Bounds on the spread of a 3π hole in IF

IF has a bond of 1.92 Å, with z pointing from I to F. Ĥ is the Coulomb Hamiltonian of 10 electrons (24 more are frozen) in 8 orbitals: 3π⁴ 7σ² 4π⁴ of Hartree–Fock (RHF) in def2-TZVP (whose core potential replaces a further 28 electrons, not counted in the labels), and the span of their 3 most occupied MP2 natural virtuals. Its rounded integrals define a finite-basis problem, not the continuum one. Energies are in eV, with totals counted from E(RHF) = −396.098 Eh. The Fock levels are 3π −18.02, 7σ −17.12, 4π −11.00, 8σ 7.12 and 5π 27.94. Percentages are uncertified weights of vectors in excitations i → a of the RHF determinant (only the largest are listed).

ψ is the lowest of 326 ¹A₁ states (in C₂v). An electron is suddenly removed from 3π. Bound the probability F(t) that the ion is left less than t above ψ, from k Lanczos steps on the normalized hole state. Their diagonal and off-diagonal elements a_k and b_k are fixed by its first 2k energy moments (ψ comes from an untimed, verified diagonalization). Bounds are rounded outwards. Widths are taken from the printed bounds; other table entries, intermediate steps and diagnostics use unrounded values.

The 3π spin orbital has occupation 0.9926, and its hole spreads over 602 ²B₂ states with mean a₁ = 18.934, against Koopmans' 18.02. The variance, b₁² = 11.203², is 44% 3π² → 5π, 34% 3π 7σ → 8σ and 14% 3π 4π → 5π. By Cantelli, F(7) ≤ 11.203²/(11.203² + 11.934²) ≈ 0.469 and F(43) ≥ 24.066²/(11.203² + 24.066²) ≈ 0.821.

With a₂ = 58.820 and b₂ = 20.874, the orthonormal polynomials at t = 25 are p₁ = 6.066/11.203 = 0.5415 and p₂ = (−33.820×0.5415 − 11.203)/20.874 = −1.4140. So a line at 25 can hold at most 1/(1 + 0.5415² + 1.4140²) ≈ 0.304. It does so when the Lanczos matrix is extended to 3×3 with the diagonal element 25 − 20.874×0.5415/(−1.4140) ≈ 33.0, which gives the rounded weights 0.6630 at 13.5, 0.3037 at 25 and 0.0333 at 72.3. By the Chebyshev–Markov–Stieltjes inequalities, its weight below t, without and with that line, encloses the true one: F(25) is in [0.662, 0.967]. No gap is needed.

The chain goes on with (a, b) = (84.8, 35.0), (96.0, 45.9), …, and 32 steps take 9 ms. The table bounds F(t), and its last row the most that any cell of a fine partition of the energy axis can hold:
t | k = 1 | k = 2 | k = 4 | k = 8 | k = 16 | k = 32
7 | [0, 0.469] | [0, 0.153] | [0, 0.017] | [0, 0.002] | [0, 0.001] | [0, 0.001]
13 | [0, 0.781] | [0, 0.599] | [0, 0.237] | [0, 0.047] | [0.006, 0.008] | [0.006, 0.007]
16 | [0, 0.936] | [0, 0.936] | [0.054, 0.913] | [0.385, 0.890] | [0.876, 0.884] | [0.882, 0.884]
19 | [0, 1] | [0.191, 0.961] | [0.671, 0.919] | [0.822, 0.895] | [0.882, 0.884] | [0.882, 0.884]
22 | [0.069, 1] | [0.490, 0.965] | [0.804, 0.923] | [0.856, 0.901] | [0.882, 0.884] | [0.882, 0.884]
25 | [0.226, 1] | [0.662, 0.967] | [0.845, 0.928] | [0.867, 0.909] | [0.882, 0.886] | [0.883, 0.884]
31 | [0.536, 1] | [0.806, 0.973] | [0.874, 0.940] | [0.879, 0.931] | [0.886, 0.908] | [0.892, 0.894]
43 | [0.821, 1] | [0.888, 0.987] | [0.895, 0.980] | [0.916, 0.963] | [0.936, 0.952] | [0.940, 0.950]
any one line | ≤ 1 | ≤ 0.95 | ≤ 0.91 | ≤ 0.89 | ≤ 0.88 | ≤ 0.88

Diagonalization (uncertified) finds the main lines 0.0069 at 10.73 (95% 4π hole), 0.88 at 15.36 (88% 3π hole), 0.041 at 34.06 (68% 3π 7σ → 8σ) and 0.032 at 58.09 (65% 3π² → 5π). By k = 32, at least 12% of the 3π hole is provably outside its strongest line.

For each hole, the same bounds on F at a window's two ends bound the weight in it:
hole | occupation | a₁ | b₁ | k | heaviest Ritz line | window | weight in it
3π | 0.993 | 18.93 | 11.20 | 32 | 0.876 at 15.36 | 13 to 17 | [0.876, 0.877]
7σ | 0.983 | 18.22 | 7.66 | 32 | 0.945 at 16.62 | 15 to 19 | [0.944, 0.945]
4π | 0.998 | 11.04 | 3.20 | 32 | 0.980 at 10.73 | 9 to 13 | [0.979, 0.980]